Consistent marginals for the spin-1 XXZ J₁–J₂ chain with a field along z

Each site n ∈ ℤ has a spin Sₙ of length 1 (ħ = 1), and

H = Σₙ [−(SˣₙSˣₙ₊₁ + SʸₙSʸₙ₊₁) − 0.25 SᶻₙSᶻₙ₊₁ + SˣₙSˣₙ₊₂ + SʸₙSʸₙ₊₂ + 0.25 SᶻₙSᶻₙ₊₂ − 1.5 Sᶻₙ].

Bound the ground-state energy per site, e, by requiring a cluster's density matrix to look translation invariant.

Gaps and percentages come from the printed, rounded numbers, unless stated otherwise.

On S₁S₂S₃, sharing each term equally among its copies gives

K = −(1/2) (Sˣ₁Sˣ₂ + Sʸ₁Sʸ₂ + Sˣ₂Sˣ₃ + Sʸ₂Sʸ₃ + Sᶻ₁ + Sᶻ₂ + Sᶻ₃) − (1/8) (Sᶻ₁Sᶻ₂ + Sᶻ₂Sᶻ₃) + Sˣ₁Sˣ₃ + Sʸ₁Sʸ₃ + (1/4) Sᶻ₁Sᶻ₃,

whose translates add up to H. The lowest sectors of K begin at −1.556 for total Sᶻ = 0 (7 states), −2.050 for 1 (6) and −2.125 for 2 (3). So e ≥ −2.125 (bounds are verified and rounded outwards). Averaged over translations, the true state has the same reduced density matrix (marginal) on S₁S₂ and S₂S₃, and minimizing ⟨K⟩ under that condition raises the bound to −1.818. To see what matters, each row below requires one more operator to have the same mean on all its copies in the cluster. Each was picked for its gain and simplicity, from up to 13 tried at that step. Any last rows that gained almost nothing are left out.

operator | copies' means in the previous optimal density matrix | e ≥ | part of the full gain so far | lost if only this row is dropped (from unrounded values)
Sᶻₙ | 0.50, 1.00, 0.50 | −1.891 | 76% | under 0.1%
(Sᶻₙ)² | 0.525, 0.475, 0.525 | −1.887 | 78% | 2%
Sᶻₙ(Sᶻₙ₊₁)² | 0.240, 0.260 | −1.887 | 78% | 3%
(Sᶻₙ)²Sᶻₙ₊₁ | 0.269, 0.231 | −1.878 | 80% | 3%

The multipliers of these conditions add terms that cancel between translates. Rounded, they give the certificate

K′ = −0.5 (Sˣ₁Sˣ₂ + Sʸ₁Sʸ₂) − 0.5 (Sˣ₂Sˣ₃ + Sʸ₂Sʸ₃) − 0.125 Sᶻ₁Sᶻ₂ − 0.125 Sᶻ₂Sᶻ₃ + Sˣ₁Sˣ₃ + Sʸ₁Sʸ₃ + 0.25 Sᶻ₁Sᶻ₃ − 0.6 Sᶻ₁ − 0.3 Sᶻ₂ − 0.6 Sᶻ₃ − 0.15 (Sᶻ₁)² + 0.3 (Sᶻ₂)² − 0.15 (Sᶻ₃)² − 0.3 Sᶻ₁(Sᶻ₂)² + 0.3 Sᶻ₂(Sᶻ₃)² + 0.3 (Sᶻ₁)²Sᶻ₂ − 0.3 (Sᶻ₂)²Sᶻ₃.

On |1, 1, −1⟩, |1, 0, 0⟩, |1, −1, 1⟩, |0, 1, 0⟩, |0, 0, 1⟩, |−1, 1, 1⟩ the matrix is [[0.05, −0.5, 0, 1, 0, 0], [−0.5, −0.75, −0.5, −0.5, 1, 0], [0, −0.5, −1.6, 0, −0.5, 0], [1, −0.5, 0, 0, −0.5, 1], [0, 1, −0.5, −0.5, −0.75, −0.5], [0, 0, 0, 1, −0.5, 0.05]]. The lowest sectors of K′ begin at −1.840 for total Sᶻ = 0, −(17 + 2√106)/20 ≈ −1.880 for 1 and −1.875 for 2. So e ≥ −1.880. The last row's −1.878 uses the multipliers before rounding, and the full −1.818 uses all the conditions, in separate certificates.

Matrix-product states of bond dimension χ give e ≤ −1.596 (χ = 2), −1.631 (χ = 4), −1.645 (χ = 8), −1.660 (χ = 16) and −1.666 (χ = 32). The best product state found has −1.6250, so the correlation energy is about 0.0410. The table's three lower bounds impose no condition, equal means for the terms of H, and equal marginals. The gap from the third to −1.666 is given relative to the correlation energy.

cluster | states | no condition | terms of H | marginals | gap | time
S₁S₂S₃ | 27 | −2.125 | −1.891 | −1.818 | 371% | 0.4 s
S₁…S₄ | 81 | −1.989 | −1.868 | −1.813 | 359% | 0.1 s
S₁…S₅ | 243 | −1.829 | −1.741 | −1.719 | 129% | 0.3 s

Hence −1.719 ≤ e ≤ −1.666. The lower bound comes from the marginals on S₁…S₅, by a separate certificate that is not printed. On S₁…S₅, operators outside H close 29% of the gap left at −1.741.

uncertified mean | optimum on 3 spins | on 5 | trial state
SˣₙSˣₙ₊₁ + SʸₙSʸₙ₊₁ | 0.072 | 0.122 | 0.109
SᶻₙSᶻₙ₊₁ | 0.204 | 0.318 | 0.343
SˣₙSˣₙ₊₂ + SʸₙSʸₙ₊₂ | −0.973 | −0.695 | −0.651
SᶻₙSᶻₙ₊₂ | −0.015 | 0.235 | 0.282
Sᶻₙ | 0.479 | 0.587 | 0.594
(Sᶻₙ)² | 0.509 | 0.631 | 0.654
Sᶻₙ(Sᶻₙ₊₁)² | 0.234 | 0.354 | 0.383
(Sᶻₙ)²Sᶻₙ₊₁ | 0.234 | 0.354 | 0.383

The optimum has entropy 1.33 bits on S₁S₂S₃ but 2.13 on S₁S₂, a drop that no translation-invariant state can have. On S₁…S₅ the drop is 0.45 bits.

With coefficient g on O = Sᶻₙ, equal marginals within S₁…S₅ and freshly optimized trial states with χ ≤ 16 give:

g | e ≥ | e ≤ | product state | gap | ⟨O⟩ at the optimum | in the trial state
−0.375 | −1.331 | −1.248 | −1.156 | 90% | 0.124 | 0.167
−0.75 | −1.409 | −1.327 | −1.250 | 106% | 0.276 | 0.333
−1.5 | −1.719 | −1.660 | −1.6250 | 169% | 0.587 | 0.667
−2.25 | −2.250001 | −2.249999 | −2.250000 | too little correlation energy | 0.875 | 1.000
−3 | −3.000001 | −2.999999 | −3.000000 | too little correlation energy | 1.000 | 1.000